Raising a lower bound with T1 and T2 operators, a few at a time: 8 electrons in 7 orbitals of methanethiol with its C–S bond stretched to 2.55 Å

Methanethiol (CH₄S, SMILES CS), with its C–S bond stretched from 1.82 to 2.55 Å. Bond lengths in Å: C–H3, C–H5 1.09. We keep 8 electrons in 7 delocalized RHF/6-31G* orbitals, named by their main parts, and freeze the other 18. Filled in the mean field: 1 = σ(C–H3) + σ(C–H5), 2 = σ(C–H3) − σ(C–H5), 3 = σ(C–S), 4 = p(S). Empty: 5 = σ*(C–S), 6 = σ*(C–H3) + σ*(C–H5), 7 = σ*(C–H3) − σ*(C–H5).

Let a_p and b_p remove an up and a down electron from orbital p, and E_pq = a_p†a_q + b_p†b_q. Then H = Σ h_pq E_pq + ½ Σ (pq|rs) (E_pq E_rs − δ_qr E_ps) is defined by these rounded integrals, with h_pq = h_qp and (pq|rs) = (qp|rs) = (rs|pq). Any others are set to zero. That can drop small repulsion integrals. With that and the rounding, this H is only a model of the active space. Energies are in millihartree.
h11 = −3360, h22 = −3041, h33 = −2696, h44 = −2198, h55 = −2681, h66 = −2279, h77 = −2278, h13 = −6, h15 = −128, h16 = −328, h24 = −41, h27 = −266, h35 = −289, h36 = 64, h47 = −5, h56 = 24
(11|11) = 597, (11|22) = 535, (11|33) = 324, (11|44) = 186, (11|55) = 399, (11|66) = 548, (11|77) = 516, (22|22) = 533, (22|33) = 311, (22|44) = 184, (22|55) = 377, (22|66) = 505, (22|77) = 522, (33|33) = 408, (33|44) = 333, (33|55) = 399, (33|66) = 297, (33|77) = 316, (44|44) = 460, (44|55) = 303, (44|66) = 174, (44|77) = 183, (55|55) = 450, (55|66) = 365, (55|77) = 391, (66|66) = 544, (66|77) = 504, (77|77) = 544
(12|12) = 144, (13|13) = 32, (15|15) = 42, (16|16) = 106, (17|17) = 52, (23|23) = 11, (25|25) = 15, (26|26) = 69, (27|27) = 116, (34|34) = 18, (35|35) = 130, (36|36) = 14, (37|37) = 13, (45|45) = 12, (56|56) = 22, (57|57) = 22, (67|67) = 109
(11|13) = −37, (11|15) = 20, (11|16) = 90, (11|24) = 25, (11|27) = 32, (11|35) = 134, (11|36) = −16, (11|47) = −4, (11|56) = 4, (22|13) = −32, (22|15) = 15, (22|16) = 42, (22|24) = 24, (22|27) = 38, (22|35) = 124, (22|36) = −11, (22|47) = −4, (33|13) = 32, (33|15) = 27, (33|16) = 43, (33|24) = −4, (33|27) = 52, (33|35) = −4, (33|36) = −7, (33|56) = −7, (44|13) = 30, (44|15) = 5, (44|16) = 10, (44|24) = −17, (44|27) = 17, (44|35) = −98, (44|47) = 9, (44|56) = −6, (55|13) = 24, (55|15) = 44, (55|16) = 77, (55|24) = 4, (55|27) = 85, (55|35) = 59, (55|36) = −13, (55|47) = 4, (55|56) = −6, (66|13) = −45, (66|16) = 63, (66|24) = 24, (66|27) = 6, (66|35) = 122, (66|36) = −15, (66|47) = −6, (77|13) = −25, (77|15) = 21, (77|16) = 38, (77|24) = 23, (77|27) = 50, (77|35) = 131, (77|36) = −10, (77|47) = −4
(12|14) = 11, (12|17) = −26, (12|23) = −17, (12|26) = −57, (12|34) = −8, (12|37) = 28, (12|46) = −5, (12|57) = 35, (12|67) = 109, (13|15) = 28, (13|24) = −6, (13|27) = 19, (13|35) = −13, (13|36) = 8, (13|56) = 11, (14|26) = −4, (14|67) = 9, (15|16) = 15, (15|27) = 28, (15|35) = 22, (15|36) = 8, (15|56) = 19, (16|27) = 76, (16|35) = 38, (16|36) = −25, (16|47) = 6, (16|56) = −13, (17|23) = 13, (17|25) = 15, (17|26) = 51, (17|37) = −7, (17|46) = 5, (17|67) = −43, (23|25) = 11, (23|26) = 11, (23|57) = 4, (23|67) = −20, (24|35) = 14, (25|26) = 8, (25|37) = 6, (25|57) = 12, (25|67) = −8, (26|34) = 4, (26|37) = −18, (26|46) = 6, (26|57) = −14, (26|67) = −66, (27|35) = 37, (27|36) = −22, (27|47) = 8, (27|56) = −15, (34|45) = −14, (34|67) = −5, (35|36) = −13, (36|56) = 15, (37|57) = 16, (37|67) = 23, (46|67) = −6, (57|67) = 24

E₀ is the lowest energy of this finite-basis H for 8 electrons with total spin 0. ⟨H⟩ is linear in the moments γ_pq = ⟨E_pq⟩ and Γ(pq|rs) = ⟨E_pq E_rs⟩ − δ_qr γ_ps, the spin-free one- and two-electron reduced density matrices (RDMs). As H is real, we can take the state to be real, with γ_pq = γ_qp and Γ(pq|rs) = Γ(rs|pq) = Γ(qp|sr). Minimizing ⟨H⟩ over all values of the moments that meet a chosen set of necessary conditions is a semidefinite program, and gives a lower bound (the variational 2-RDM method, or bootstrap).

Our operators are the excitations E_pq, the triplet excitations M_pq = √6 b_p†a_q, the singlet pairs S_pq = b_q a_p + b_p a_q, the triplet pairs T_pq = √6 a_q a_p, the hole pairs S† and T†, and c_p = √2 a_p and c†. The square roots only clear fractions. Averaging a state over all directions of its spin leaves γ and Γ unchanged, so we always do so, for trial states too. Then γ and Γ determine the averages of our operators' products, through ⟨a_p†a_q⟩ = γ_pq/2, ⟨a_p†b_r†b_s a_q⟩ = [2Γ(pq|rs) + Γ(ps|rq)]/6 and ⟨a_p†a_r†a_s a_q⟩ = [Γ(pq|rs) − Γ(ps|rq)]/6, and the same with a and b exchanged.

The N-representability conditions that we impose are:
- Sum rules, two for the number of electrons and one for the total spin: Σ γ_pp = 8, Σ_r Γ(pq|rr) = 7γ_pq and Σ_r Γ(pr|rq) = −2γ_pq.
- The square O†O has ⟨O†O⟩ ≥ 0 for every real combination O of the operators in a chosen basis, so that their moment matrix ⟨A†B⟩ is positive semidefinite. It has a block for each type of operator, and the constant 1 counts as type E. Complete blocks give the P (S, T), Q (S†, T†) and G (E, M) conditions.

For a cubic operator O, the three-body terms cancel in the anticommutator {O†, O} = O†O + OO†, which we take as its square. So ⟨{O†, O}⟩ ≥ 0 is one more condition on the same moments (Erdahl). Cubic operators in the basis get blocks of their own, with entries ⟨{A†, B}⟩. The blocks Ec and Ma hold the products E_pq c_r (spin 1/2) and M_pq a_r (spin 3/2), and if complete they give the T2 condition. Sc and Ta hold S_pq c_r (spin 1/2) and T_pq a_r (spin 3/2), and give T1. Not all are independent, as S_pq c_r + S_qr c_p + S_rp c_q = 0.

This H is small enough to diagonalize, so we do that first. To make a trial state, we take the main kets of the exact lowest state, and optimize and round their amplitudes. This trial state, which we don't normalize, gives an upper bound. In its kets, pq creates the singlet pair a_p†b_q† + a_q†b_p†, and pp creates a_p†b_p†.
ψ = 1000|11 22 33 44⟩ − 244|11 22 44 55⟩ − 69|11 33 44 77⟩ − 52|22 33 44 66⟩ + 42|11 22 35 44⟩ − 42|11 33 44 66⟩ + 34|12 33 44 67⟩ + 29|13 22 44 55⟩ − 24|22 33 44 55⟩ − 24|22 33 44 77⟩ + 18|11 44 55 77⟩ − 16|13 22 44 66⟩ + 15|11 22 33 47⟩ + 15|22 44 55 66⟩ − 14|11 22 33 55⟩ − 14|11 23 44 67⟩ + 14|13 22 44 56⟩ + 13|11 23 44 57⟩ + 12|12 33 44 57⟩ + 11|11 22 44 56⟩ + 11|11 44 55 66⟩ − 10|11 27 35 44⟩ − 10|11 33 44 55⟩ − 10|22 33 44 56⟩ − 9|12 44 55 67⟩ − 9|16 22 35 44⟩ + 8|11 22 36 44⟩ + 8|11 27 44 55⟩ − 8|11 33 44 56⟩ + 8|16 22 44 55⟩ + 8|33 44 66 77⟩ − 7|16 27 33 44⟩ − 6|11 22 44 66⟩ + 6|11 24 33 77⟩ − 6|16 22 33 44⟩ + 6|22 44 55 77⟩ − 5|11 22 44 77⟩ − 5|13 22 44 77⟩ − 5|15 27 33 44⟩ − 4|11 27 33 44⟩ + 3|11 24 33 66⟩ − 3|12 37 44 55⟩ − 3|13 44 55 77⟩ + 3|14 22 33 67⟩ − 3|22 35 44 66⟩ − 2|11 22 35 47⟩ + 2|11 25 44 67⟩ − 2|11 35 44 66⟩ − 2|11 35 44 77⟩ + 2|11 36 44 55⟩ + 2|12 35 44 67⟩ + 2|13 44 66 77⟩ + 2|15 22 44 66⟩ + 2|16 27 44 55⟩ + 2|16 35 44 77⟩ + 2|23 44 55 67⟩ + 2|33 44 55 77⟩ + 2|33 44 56 77⟩ − 2|44 55 66 77⟩ − |11 24 55 77⟩ − |14 22 55 67⟩ − |16 44 55 77⟩ − |23 44 57 66⟩ + |27 35 44 66⟩
Its energy is U ≈ −13581.908, and its correlation energy, counted from its first ket, is 72. The orbitals hold 1.98, 1.98, 1.88, 2.00, 0.12, 0.02 and 0.02 electrons. By the gap we mean U minus the lower bound, and by a gain or loss a rise or fall of the lower bound. We also use E₀ to judge our progress and decide when to stop.

We start with every linear and quadratic operator in the basis. The bound is then −13588.08.

At each step we look for single operators or small groups that would rule out the current minimizer, and shortlist them, mainly by cheap estimates that use ψ. We try each candidate by solving again, and keep the one that raises the bound most per operator. Those that we show or work through are picked afterwards: the winner, and a sample that favours large gains and violations. Choices are made before rounding, and ties or very near ties are broken arbitrarily. Gains, losses and computed bounds follow from the rounded gaps, so a very small gain or loss shows as zero. Moments, matrix entries, weights and other diagnostics are each rounded from unrounded values, so they can disagree in the last digits, or show as zero when small. Numbers are computed in floating point unless they are called proved. Proved bounds are rounded outwards, and the windows between them come from the printed numbers, as do percentages. By the minimizer we mean the optimal moments, taken near their analytic centre if they aren't unique.

The dual solution is a certificate: it writes ⟨H⟩ as the bound plus nonnegative terms, such as weighted squares. A term's slack is its value in ψ, so the slacks add up to the gap and show where the bound, or ψ, falls short. In a tight certificate, an operator's square can therefore have a large weight only if the operator nearly annihilates ψ. A certificate's split into squares isn't unique, so squares that we quote in different places can come from different splits.

Step 1. The gap is 6.17. We try 30 candidates, and show 6.
Terms with most slack, taking at most one from each block: the square of E13 − 0.96 E56 − 0.44 E66 + 1.05 + … with weight 36 has 0.7; the square of M12 + 0.96 M76 + 0.9 M67 + 0.79 M21 + … with weight 21 has 0.5; the square of S11† − 0.52 S13† + 0.32 S22† + 0.25 S35† + … with weight 59 has 0.35.
The off-diagonal moments that lower the minimizer's energy most, relative to ψ, are Γ(16|16) = −0.128 (−0.104 in ψ; coefficient 106 in ⟨H⟩, counting every term with this moment), Γ(15|27) = −0.08 (−0.04 in ψ; coefficient 56 in ⟨H⟩) and Γ(15|15) = −0.09 (−0.04 in ψ; coefficient 42 in ⟨H⟩).
Gains from some candidates: E31c2, E56c2 and E57c1 → 0.07; M55a6, M61a6 and M72a6 → 0.04; M66a7 → 0.01; S11c6, S13c6 and S22c6 → 0.16; S11c7, S22c7 and S55c7 → 0.08; S56c2, S66c2 and S77c2 → 0.07.
A larger group can help where its members can't. So when progress is slow, we may also add many of a block's operators at once, and repeatedly drop those that the certificate needs least. Of the groups along the way that are small enough for one step (never over 14) and keep over 15% of the gain that the pruning starts with, we take the one that gains most per operator. Blocks that are hardly violated or lack fewer than four operators are left out. A dash means that the operators added gain too little to be worth pruning, or that pruning left no such group. In blocks Ec, Ma and Sc the pruning starts from only 64 of the missing operators.
block | lowest eigenvalue if complete | missing operators | gain from all | group left by pruning | its gain | per operator
Ec | −0.033 | 343 | 5.90 | – | – | –
Ma | −0.029 | 147 | 4.69 | M11a6, M12a7, M15a6, M21a7, M22a6, M31a5, M51a3, M51a6, M53a6, M62a7, M63a6, M71a7, M72a6 | 0.79 | 0.061
Sc | −0.041 | 147 | 4.74 | S11c7, S12c6, S13c7, S22c7, S57c6 | 0.76 | 0.15
Ta | −0.0085 | 35 | 0.55 | T12a6, T14a6, T15a6, T15a7, T16a7, T23a6, T24a7, T25a6, T26a7, T34a6, T35a7, T36a7 | 0.36 | 0.030
We keep S11c7, S12c6, S13c7, S22c7 and S57c6.

Step 2. The gap is 5.41. We try 32 candidates, and show 7.
Slack in each block or other part of the certificate, leaving out any that rounds to zero: E 2.6, M 1.1, S 0.3, S† 0.7, T 0.1, T† 0.2, Sc 0.4.
(a) The minimizer has γ77 = 0.024 (0.020 in ψ) and Γ(25|25) = 0.02 (−0.02 in ψ; coefficient 15 in ⟨H⟩). For A = S22c7, B = S11c7 and C = S55c7,
⟨{A†, A}⟩ = 8 − 8γ22 − 4γ77 + 4Γ(22|22) + 4Γ(22|77) = 0.0135
⟨{A†, B}⟩ = 4Γ(12|12) = 0.0353, ⟨{B†, B}⟩ = 8 − 8γ11 − 4γ77 + 4Γ(11|11) + 4Γ(11|77) = 0.096
⟨{A†, C}⟩ = 4Γ(25|25) = 0.08, ⟨{B†, C}⟩ = 4Γ(15|15) = −0.38, ⟨{C†, C}⟩ = 8 − 8γ55 − 4γ77 + 4Γ(55|55) + 4Γ(55|77) = 7.42
So O = A − 0.5B − 0.03C has ⟨{O†, O}⟩ = −0.0073, against 0.014 in ψ.
Adding S55c7 gains 0.28.
(b) The minimizer has γ77 = 0.024 (0.020 in ψ) and Γ(22|77) = 0.0104 (0.0125 in ψ). For A = S22c7, B = S11c7, C = S36c2 and D = S13c7,
⟨{A†, A}⟩ = 8 − 8γ22 − 4γ77 + 4Γ(22|22) + 4Γ(22|77) = 0.01352
⟨{A†, B}⟩ = 4Γ(12|12) = 0.03529, ⟨{B†, B}⟩ = 8 − 8γ11 − 4γ77 + 4Γ(11|11) + 4Γ(11|77) = 0.0965
⟨{A†, C}⟩ = −2Γ(23|76) − 2Γ(26|73) = 0.00108, ⟨{B†, C}⟩ = 0, ⟨{C†, C}⟩ = 4 − 2γ22 − 2γ33 − 2γ66 + Γ(22|33) + Γ(22|66) + 2Γ(33|66) + 2Γ(36|63) = 0.0181
⟨{A†, D}⟩ = 4Γ(12|32) = −0.00399, ⟨{B†, D}⟩ = −4γ13 + 4Γ(11|13) + 2Γ(13|77) = 0.0000, ⟨{C†, D}⟩ = Γ(16|72) = 0.0169, ⟨{D†, D}⟩ = 4 − 2γ11 − 2γ33 − 2γ77 + 2Γ(11|33) + Γ(11|77) + 2Γ(13|31) + Γ(33|77) = 0.0461
So O = A − 0.36B − 0.2C + 0.16D has ⟨{O†, O}⟩ = −0.00027, against 0.0091 in ψ.
Adding S36c2 gains 0.07.
Gains from other candidates: S37c6 → 0.05; S66c2 and S77c2 → 0.05; S66c7 → 0.23; S77c4 → 0.04; T15a6, T26a7 and T35a6 → 0.14.
We keep S55c7.

Step 3. The gap is 5.13. We try 30 candidates, and show 7.
Gains from some candidates: S15c7 → 0.00; S22c4 → 0.07; S36c7 → 0.03; S66c2 and S77c2 → 0.06; S66c7 → 0.18; T15a6 and T26a7 → 0.05; T26a7 → 0.02.
We again add many operators at once and prune them. In blocks Ec, Ma and Sc the pruning starts from only 64 of the missing operators.
block | lowest eigenvalue if complete | missing operators | gain from all | group left by pruning | its gain | per operator
Ec | −0.027 | 343 | 4.86 | – | – | –
Ma | −0.027 | 147 | 3.73 | M11a5, M11a6, M12a7, M21a7, M22a5, M22a6, M31a5, M31a6, M51a3 | 0.99 | 0.11
Sc | −0.030 | 141 | 3.70 | S11c2, S12c3, S23c6, S33c2, S55c2, S56c2, S57c1, S57c3, S66c2, S67c1, S67c3, S77c2 | 1.04 | 0.087
Ta | −0.0089 | 35 | 0.33 | – | – | –
We keep S66c7.

In tables, O combines the new operators, and perhaps some already in the basis, so that its square has a negative average at the minimizer.

Step 4. The gap is 4.95. We try 48 candidates, and show 9.
The minimizer has γ77 = 0.024 (0.020 in ψ). For A = S22c7, B = S25c3, C = S11c7 and D = S66c7,
⟨{A†, A}⟩ = 8 − 8γ22 − 4γ77 + 4Γ(22|22) + 4Γ(22|77) = 0.02070
⟨{A†, B}⟩ = 2Γ(25|73) = −0.00326, ⟨{B†, B}⟩ = 4 − 2γ22 − 2γ33 − 2γ55 + Γ(22|33) + 2Γ(22|55) + 2Γ(25|52) + Γ(33|55) = 0.0109
⟨{A†, C}⟩ = 4Γ(12|12) = 0.0359, ⟨{B†, C}⟩ = 0, ⟨{C†, C}⟩ = 8 − 8γ11 − 4γ77 + 4Γ(11|11) + 4Γ(11|77) = 0.097
⟨{A†, D}⟩ = 4Γ(26|26) = −0.3743, ⟨{B†, D}⟩ = 0, ⟨{C†, D}⟩ = 4Γ(16|16) = −0.487, ⟨{D†, D}⟩ = 8 − 8γ66 − 4γ77 + 4Γ(66|66) + 4Γ(66|77) = 7.83
So O = A + 0.3B − 0.2C + 0.036D has ⟨{O†, O}⟩ = −0.00054, against 0.0055 in ψ.
Adding S25c3 gains 0.02.
Other candidates:
add | O | ⟨{O†, O}⟩ | in ψ | gain
M53a5, M61a5, M63a6 | M53a5 − 0.3 M63a6 − 0.2 M61a5 | −0.0062 | 0.012 | 0.03
S11c4 | S12c6 + 0.52 S11c7 − 0.14 S13c7 + 0.04 S57c6 + 0.02 S55c7 − 0.01 S11c4 | −0.00085 | 0.0034 | 0.11
S22c4 | S22c7 − 0.2 S11c7 + 0.04 S66c7 − 0.02 S22c4 | −0.0038 | 0.0038 | 0.12
S23c5, S23c6, S33c7 | S23c5 + 0.5 S33c7 − 0.4 S23c6 + 0.1 S55c7 | −0.010 | 0.010 | 0.25
S23c5, S33c7 | S23c5 + 0.45 S33c7 + 0.1 S55c7 + 0.03 S57c6 | −0.0056 | 0.014 | 0.15
S23c5, S33c7, S55c2 | S23c5 + 0.4 S33c7 − 0.1 S55c2 + 0.08 S55c7 | −0.0074 | 0.010 | 0.23
S77c4 | S22c7 − 0.2 S11c7 + 0.2 S77c4 + 0.04 S66c7 | −0.0024 | 0.0040 | 0.09
T13a6, T15a6, T26a7 | T26a7 − 0.3 T15a6 − 0.2 T13a6 | −0.0064 | 0.0025 | 0.06
We keep S22c4, which takes three electrons from σ(C–H3) − σ(C–H5) and p(S).

Step 5. The gap is 4.83. We try 50 candidates, and show 7.
Gains from some candidates: S15c3, S16c3 and S56c3 → 0.05; S17c6 → 0.06; S23c5, S23c6 and S33c7 → 0.26; S23c5 and S33c7 → 0.16; S33c7 → 0.07; S36c7 → 0.03; T15a6, T26a7 and T35a6 → 0.04.
We again add many operators at once and prune them. In blocks Ec, Ma and Sc the pruning starts from only 64 of the missing operators.
block | lowest eigenvalue if complete | missing operators | gain from all | group left by pruning | its gain | per operator
Ec | −0.025 | 343 | 4.56 | – | – | –
Ma | −0.025 | 147 | 3.43 | M11a5, M11a6, M12a7, M21a7, M22a5, M22a6, M31a5, M31a6, M51a3 | 0.90 | 0.10
Sc | −0.027 | 139 | 3.40 | S12c5, S15c7, S16c7, S23c6, S25c6, S33c2, S33c7, S55c2, S56c2, S57c1, S66c2, S67c1, S67c3, S77c2 | 1.14 | 0.081
Ta | −0.0082 | 35 | 0.33 | T15a6, T25a7, T26a7, T35a6 | 0.08 | 0.020
We keep M11a5, M11a6, M12a7, M21a7, M22a5, M22a6, M31a5, M31a6 and M51a3.

Step 6. The gap is 3.93. We try 29 candidates, and show 6.
Terms with most slack: the square of E12 + 0.79 E67 + 0.59 E76 − 0.51 E26 + … with weight 109 has 0.37; the square of S12c6 + 0.49 S11c7 − 0.16 S13c7 + 0.04 S57c6 + … with weight 125 has 0.31; the square of M11a6 + 0.86 M22a6 + 0.78 M12a7 + 0.63 M21a7 + … with weight 44 has 0.24.
Off the diagonal, the energy is lowered most by γ15 = 0.004 (−0.002 in ψ; coefficient −256 in ⟨H⟩), Γ(16|16) = −0.115 (−0.104 in ψ; coefficient 106 in ⟨H⟩) and Γ(15|15) = −0.072 (−0.045 in ψ; coefficient 42 in ⟨H⟩).
Gains from some candidates: M11a3 → 0.02; M13a5 → 0.16; M13a6 → 0.07; M23a7 → 0.04; S17c6 → 0.06; S26c1 → 0.10.
We again add many operators at once and prune them. In blocks Ec, Ma and Sc the pruning starts from only 64 of the missing operators.
block | lowest eigenvalue if complete | missing operators | gain from all | group left by pruning | its gain | per operator
Ec | −0.021 | 343 | 3.66 | – | – | –
Ma | −0.023 | 138 | 2.53 | M13a6, M32a7, M33a5 | 0.27 | 0.090
Sc | −0.026 | 139 | 2.51 | S15c7, S16c2, S23c6, S25c6, S33c2, S55c2, S66c4 | 0.30 | 0.043
Ta | −0.0072 | 35 | 0.25 | – | – | –
We keep M13a5, which takes two electrons from σ(C–S) and σ*(C–S) and puts one into σ(C–H3) + σ(C–H5).

Step 7. The gap is 3.77. We try 30 candidates, and show 10.
Slack by part: E 1.54, M 0.43, S 0.22, S† 0.52, T 0.10, T† 0.20, Ma 0.38, Sc 0.38.
(a) The minimizer has γ77 = 0.0235 (0.0204 in ψ). For A = S22c7, B = S16c2, C = S66c7 and D = S22c4,
⟨{A†, A}⟩ = 8 − 8γ22 − 4γ77 + 4Γ(22|22) + 4Γ(22|77) = 0.0200
⟨{A†, B}⟩ = −2Γ(12|67) − 2Γ(17|62) = 0.0139, ⟨{B†, B}⟩ = 4 − 2γ11 − 2γ22 − 2γ66 + Γ(11|22) + 2Γ(11|66) + 2Γ(16|61) + Γ(22|66) = 0.0132
⟨{A†, C}⟩ = 4Γ(26|26) = −0.347, ⟨{B†, C}⟩ = 2Γ(16|27) = −0.188, ⟨{C†, C}⟩ = 8 − 8γ66 − 4γ77 + 4Γ(66|66) + 4Γ(66|77) = 7.84
⟨{A†, D}⟩ = −4γ47 + 4Γ(22|47) = 0.150, ⟨{B†, D}⟩ = −2Γ(12|64) − 2Γ(14|62) = 0.002, ⟨{C†, D}⟩ = 0, ⟨{D†, D}⟩ = 8 − 8γ22 − 4γ44 + 4Γ(22|22) + 4Γ(22|44) = 7.85
So O = A − 0.6B + 0.03C − 0.02D has ⟨{O†, O}⟩ = −0.0017, against 0.0055 in ψ.
Adding S16c2 gains 0.13.
(b) The minimizer has Γ(11|36) = 0.060 (0.031 in ψ; coefficient −32 in ⟨H⟩). For A = M12a7, B = M11a3 and C = M11a6,
⟨{A†, A}⟩ = 3γ11 − 2Γ(11|22) − 2Γ(11|77) − Γ(12|21) − Γ(17|71) + Γ(22|77) − Γ(27|72) = 0.0142
⟨{A†, B}⟩ = Γ(12|37) − Γ(17|32) = −0.0068, ⟨{B†, B}⟩ = 3γ11 − 3Γ(11|11) − Γ(11|33) − 2Γ(13|31) = 0.0139
⟨{A†, C}⟩ = Γ(12|67) − Γ(17|62) = −0.0113, ⟨{B†, C}⟩ = −Γ(11|36) − 2Γ(13|61) = −0.0067, ⟨{C†, C}⟩ = 3γ11 − 3Γ(11|11) − Γ(11|66) − 2Γ(16|61) = 0.0195
So O = A + 0.8B + 0.8C has ⟨{O†, O}⟩ = −0.0020, against 0.022 in ψ.
Adding M11a3 gains 0.09.
Gains from other candidates: M31a3 → 0.08; M63a5 → 0.06; M71a2 → 0.07; S26c1 → 0.13; S35c7 → 0.06; S37c5 → 0.06; S37c6 → 0.06; S57c3 → 0.05.
We keep S16c2. Since S16c2 takes an electron from the nearly empty orbital 6, and its adjoint puts an electron into the nearly full σ(C–H3) + σ(C–H5), both nearly annihilate ψ, and its square averages to only 0.017 there. The new certificate has S16c2 in the square of S12c6 + 0.54 S11c7 − 0.25 S16c2 + 0.23 S22c7 + …, with weight 92, and its cross terms with S16c2 supply 47 of the coefficient 144 of Γ(12|21) in ⟨H⟩.

Step 8. The gap is 3.64. We try 31 candidates, and show 9.
add | O | ⟨{O†, O}⟩ | in ψ | gain
M11a3 | M11a6 + 0.9 M12a7 + 0.8 M11a3 − 0.6 M13a5 − 0.1 M31a5 | −0.010 | 0.020 | 0.10
M11a3, M53a5 | M53a5 + 0.5 M11a3 − 0.5 M13a5 − 0.4 M11a5 − 0.4 M22a5 | −0.0088 | 0.013 | 0.17
M13a6 | M11a6 − 0.5 M21a7 − 0.4 M22a5 − 0.3 M11a5 − 0.2 M13a6 | −0.0056 | 0.0078 | 0.16
M32a7 | M31a6 + 0.8 M31a5 + 0.7 M32a7 − 0.2 M51a3 | −0.0058 | 0.013 | 0.03
M33a5 | M11a6 − M33a5 + 0.9 M12a7 − 0.5 M13a5 − 0.4 M22a5 − 0.3 M31a5 | −0.0056 | 0.011 | 0.09
S12c3 | S12c6 + 0.5 S11c7 − 0.2 S13c7 + 0.04 S57c6 − 0.02 S12c3 + 0.01 S55c7 | −0.00082 | 0.0031 | 0.09
S35c7 | S22c7 + 0.3 S12c6 − 0.3 S35c7 + 0.03 S66c7 − 0.02 S22c4 | −0.0024 | 0.0041 | 0.04
S66c4 | S12c6 + 0.5 S11c7 − 0.2 S13c7 + 0.1 S66c4 + 0.04 S57c6 + 0.01 S55c7 | −0.00035 | 0.0024 | 0.06
S67c1 | S22c7 − 0.44 S16c2 − 0.15 S67c1 + 0.03 S66c7 − 0.02 S22c4 + 0.007 S55c7 | −0.00031 | 0.0046 | 0.03
We keep M13a6. The new certificate has M13a6 in the square of M11a6 + 0.53 M12a7 − 0.23 M22a5 − 0.11 M13a6 + …, with weight 56, and its cross terms with M13a6 supply −6.9 of the coefficient −40 of Γ(23|76) in ⟨H⟩.

Step 9. The gap is 3.48. We try 48 candidates, and show 7.
add | O | ⟨{O†, O}⟩ | in ψ | gain
M11a3, M22a3 | M11a3 + 0.9 M11a6 + 0.8 M22a3 − 0.5 M21a7 − 0.4 M22a5 | −0.011 | 0.013 | 0.12
M32a7 | M31a6 + 0.6 M31a5 + 0.6 M32a7 − 0.15 M51a3 + 0.1 M13a6 | −0.0077 | 0.0072 | 0.04
S11c4 | S12c6 + 0.54 S11c7 − 0.2 S13c7 + 0.04 S57c6 − 0.01 S11c4 + 0.01 S55c7 | −0.00036 | 0.0022 | 0.10
S12c3 | S12c6 + 0.52 S11c7 − 0.2 S13c7 + 0.04 S57c6 − 0.02 S12c3 + 0.012 S55c7 | −0.00038 | 0.0031 | 0.08
S67c1 | S22c7 − 0.5 S16c2 − 0.15 S67c1 + 0.034 S66c7 − 0.02 S22c4 + 0.01 S55c7 | −0.00034 | 0.0047 | 0.04
T15a6, T25a7, T35a6 | T25a7 + 0.8 T15a6 − 0.6 T35a6 | −0.0031 | 0.0016 | 0.06
T15a7, T16a7, T25a6 | T16a7 − 0.8 T25a6 − 0.7 T15a7 | −0.0041 | 0.0085 | 0.01
We keep S11c4, which takes three electrons from σ(C–H3) + σ(C–H5) and p(S). The new certificate has S11c4 in the square of S12c6 + 0.63 S11c7 − 0.35 S16c2 − 0.01 S11c4 + …, with weight 94, and its cross terms with S11c4 supply −4.9 of the coefficient −8 of Γ(11|47) in ⟨H⟩.

Step 10. The gap is 3.38. We try 48 candidates, and show 6.
add | O | ⟨{O†, O}⟩ | in ψ | gain
M32a7 | M31a6 + 0.6 M31a5 + 0.6 M32a7 − 0.15 M51a3 + 0.1 M13a6 | −0.0071 | 0.0072 | 0.04
M53a5 | M53a5 − 0.6 M13a5 − 0.5 M11a5 − 0.5 M22a5 | −0.0045 | 0.010 | 0.06
M61a3 | (no short one found with round coefficients and a sizeable violation) | – | – | 0.10
S11c6, S13c6, S22c6 | S11c6 − 0.6 S13c6 − 0.4 S22c6 | −0.0041 | 0.0076 | 0.01
T15a6, T25a7, T35a6 | T25a7 + 0.8 T15a6 − 0.6 T35a6 | −0.0028 | 0.0016 | 0.05
T15a7, T16a7, T25a6 | T16a7 − 0.7 T25a6 − 0.6 T15a7 | −0.0045 | 0.0082 | 0.01
We keep M61a3.

Step 11. The gap is 3.28. We try 31 candidates, and show 6.
add | O | ⟨{O†, O}⟩ | in ψ | gain
M11a3, M22a3 | M11a3 + 0.9 M11a6 + 0.8 M22a3 − 0.5 M21a7 − 0.4 M22a5 | −0.010 | 0.013 | 0.11
M32a7 | M31a6 + 0.6 M31a5 + 0.6 M32a7 − 0.13 M51a3 + 0.1 M13a6 | −0.0059 | 0.0061 | 0.02
M53a5 | M53a5 − 0.7 M11a5 − 0.6 M13a5 − 0.6 M22a5 − 0.1 M13a6 | −0.0059 | 0.010 | 0.04
M71a2 | (no short one found with round coefficients and a sizeable violation) | – | – | 0.11
S33c7 | S22c7 − 0.2 S11c7 − 0.2 S33c7 − 0.05 S55c7 + 0.03 S66c7 − 0.02 S22c4 | −0.0022 | 0.0053 | 0.04
S67c1 | S22c7 − 0.5 S16c2 − 0.2 S67c1 − 0.12 S13c7 + 0.035 S66c7 − 0.017 S22c4 | −0.00033 | 0.0056 | 0.03
We keep M71a2.

Step 12. The gap is 3.17. We try 48 candidates, and show 9.
add | O | ⟨{O†, O}⟩ | in ψ | gain
M32a7 | M31a6 + 0.7 M32a7 + 0.6 M31a5 − 0.14 M51a3 + 0.1 M13a6 | −0.0057 | 0.0053 | 0.02
M33a5, M53a5, M53a6 | M53a5 + 0.7 M33a5 − 0.6 M13a5 − 0.1 M53a6 | −0.0065 | 0.010 | 0.07
M33a6, M53a6 | M33a6 + 0.7 M31a5 + 0.5 M31a6 + 0.2 M53a6 + 0.16 M13a6 − 0.15 M51a3 | −0.0046 | 0.010 | 0.09
M53a5 | M53a5 − 0.7 M13a5 − 0.6 M11a5 − 0.5 M22a5 | −0.0055 | 0.010 | 0.04
S12c3 | (no short one found with round coefficients and a sizeable violation) | – | – | 0.08
S15c3, S27c3, S55c3 | S15c3 + 0.6 S55c3 + 0.2 S27c3 | −0.0054 | 0.011 | 0.01
S33c7 | S22c7 − 0.23 S33c7 − 0.2 S11c7 − 0.06 S55c7 + 0.03 S66c7 − 0.02 S22c4 | −0.0025 | 0.0063 | 0.04
S37c6 | S12c6 + 0.52 S11c7 − 0.2 S13c7 + 0.07 S37c6 + 0.04 S57c6 + 0.011 S55c7 | −0.00016 | 0.0033 | 0.04
T15a6, T25a7, T35a6 | T25a7 + 0.8 T15a6 − 0.6 T35a6 | −0.0027 | 0.0016 | 0.03
We keep S12c3, which takes three electrons from σ(C–H3) + σ(C–H5), σ(C–H3) − σ(C–H5) and σ(C–S).

Step 13. The gap is 3.09. We try 48 candidates, and show 9.
add | O | ⟨{O†, O}⟩ | in ψ | gain
M11a3, M22a3, M53a5 | M53a5 + 0.8 M11a3 − 0.8 M13a5 − 0.6 M11a5 − 0.6 M22a5 + 0.5 M22a3 | −0.024 | 0.011 | 0.12
M32a7 | M31a6 + 0.7 M32a7 + 0.6 M31a5 − 0.14 M51a3 + 0.1 M13a6 | −0.0043 | 0.0053 | 0.02
M53a5 | M53a5 − 0.7 M13a5 − 0.6 M11a5 − 0.5 M22a5 | −0.0063 | 0.010 | 0.05
S15c3, S35c1, S55c3 | S15c3 + 0.7 S55c3 − 0.2 S35c1 | −0.0059 | 0.014 | 0.01
S15c7 | S22c7 + 0.3 S15c7 − 0.2 S11c7 + 0.03 S66c7 − 0.02 S22c4 | −0.0013 | 0.0050 | 0.01
S37c5 | S22c7 + 0.5 S37c5 − 0.4 S16c2 + 0.03 S66c7 − 0.02 S22c4 | −0.0017 | 0.0055 | 0.03
S37c6 | (no short one found with round coefficients and a sizeable violation) | – | – | 0.06
S67c1 | S22c7 − 0.5 S16c2 − 0.14 S67c1 − 0.1 S13c7 + 0.033 S66c7 − 0.017 S22c4 | −0.00027 | 0.0050 | 0.05
T15a6, T25a7, T35a6 | T25a7 + 0.8 T15a6 − 0.6 T35a6 | −0.0025 | 0.0016 | 0.03
We keep S37c6. The new certificate has S37c6 in the square of S12c6 + 0.62 S11c7 − 0.29 S16c2 + 0.03 S37c6 + …, with weight 97, and its cross terms with S37c6 supply 12 of the coefficient 26 of Γ(17|23) in ⟨H⟩.

Step 14. The gap is 3.03. We try 50 candidates, and show 6.
add | O | ⟨{O†, O}⟩ | in ψ | gain
M32a7 | M31a6 + 0.7 M32a7 + 0.6 M31a5 − 0.13 M51a3 + 0.1 M13a6 | −0.0045 | 0.0053 | 0.02
M33a6, M53a6 | M33a6 + 0.7 M31a5 + 0.4 M31a6 + 0.2 M53a6 + 0.15 M13a6 − 0.14 M51a3 | −0.0053 | 0.0093 | 0.09
M33a6, M53a6, M55a6 | M33a6 + 0.6 M31a5 + 0.2 M53a6 − 0.2 M55a6 − 0.12 M51a3 + 0.1 M13a6 | −0.0027 | 0.0086 | 0.12
M53a5 | M53a5 − 0.7 M13a5 − 0.5 M11a5 − 0.5 M22a5 | −0.0064 | 0.010 | 0.05
S77c2 | S22c7 − 0.5 S16c2 + 0.3 S77c2 − 0.1 S13c7 + 0.03 S66c7 − 0.02 S22c4 | −0.0011 | 0.0062 | 0.02
T15a6, T25a7, T35a6 | T25a7 + 0.8 T15a6 − 0.6 T35a6 | −0.0024 | 0.0016 | 0.03
We keep M53a5, which takes two electrons from σ(C–S) and σ*(C–S) and puts one into σ*(C–S).

Step 15. The gap is 2.979. We try 49 candidates, and show 6.
add | O | ⟨{O†, O}⟩ | in ψ | gain
M23a7 | (no short one found with round coefficients and a sizeable violation) | – | – | 0.064
M32a7 | M31a6 + 0.7 M32a7 + 0.55 M31a5 − 0.12 M51a3 + 0.1 M13a6 | −0.0043 | 0.0042 | 0.024
M33a6, M53a6 | M33a6 + 0.6 M31a5 − 0.2 M21a7 + 0.2 M53a6 − 0.11 M51a3 + 0.1 M13a6 | −0.0036 | 0.0083 | 0.104
M55a6 | M22a6 + 0.9 M21a7 − 0.66 M31a5 + 0.5 M22a5 + 0.5 M55a6 + 0.14 M51a3 | −0.0012 | 0.015 | 0.028
S23c6 | S12c6 + 0.7 S22c7 − 0.6 S23c6 − 0.4 S13c7 + 0.2 S11c7 − 0.01 S22c4 | −0.0017 | 0.0032 | 0.053
T15a6, T25a7, T35a6 | T25a7 + 0.7 T15a6 − 0.5 T35a6 | −0.0026 | 0.0026 | 0.033
We keep M23a7.

At step 13 we also tried adding many operators at once and pruning them, but got no better small group. With 27 operators added, the bound is −13584.823 and the gap is 2.915. We stop here to keep the program small.

Gains from completing one block: Ma → 1.614; Sc → 1.530; Ta → 0.173.
Completing every cubic block would leave a gap of 0.264.

To see which of the first 14 choices still matter, we take each out of the final basis in turn:
operators | gain when added | loss if removed now
S11c7, S12c6, S13c7, S22c7, S57c6 | 0.76 | 1.77
S55c7 | 0.28 | 0.20
S66c7 | 0.18 | 0.11
S22c4 | 0.12 | 0.066
M11a5, M11a6, M12a7, M21a7, M22a5, M22a6, M31a5, M31a6, M51a3 | 0.90 | 1.67
M13a5 | 0.16 | 0.16
S16c2 | 0.13 | 0.19
M13a6 | 0.16 | 0.17
S11c4 | 0.10 | 0.10
M61a3 | 0.10 | 0.13
M71a2 | 0.11 | 0.14
S12c3 | 0.08 | 0.09
S37c6 | 0.06 | 0.060
M53a5 | 0.05 | 0.072

The sum-of-squares certificate for the conditions that we chose, rounded to rational numbers and verified in exact arithmetic, proves E₀ ≥ −13584.824. These are some of its main squares:
weight | operator | slack
248 | E27 + 0.85 E16 + 0.21 E55 − 0.45 + … | 0.25
132 | E35 + 0.76 E77 + 0.72 E66 − 3.18 + … | 0.30
113 | S12c6 + 0.58 S11c7 − 0.28 S16c2 − 0.18 S13c7 + … | 0.20
83 | M11a6 + 0.69 M12a7 + 0.51 M22a6 + 0.39 M21a7 + … | 0.20
14 | M21a7 + 0.82 M22a6 + 0.52 M22a5 − 0.44 M31a5 + … | 0.08
7.9 | M11a5 + 0.8 M22a5 − 0.59 M53a5 + 0.31 M13a5 + … | 0.03
Since M21a7 takes an electron from the nearly empty orbital 7, and its adjoint puts an electron into the nearly full σ(C–H3) + σ(C–H5), both nearly annihilate ψ, and its square averages to only 0.062 there.

With the trial state, we have proved −13584.824 ≤ E₀ ≤ −13581.908, a window of 2.916, or 4.1% of ψ's correlation energy. Our earlier diagonalization gave E₀ ≈ −13582.078, so the lower bound is off by 2.746 and the upper by 0.170.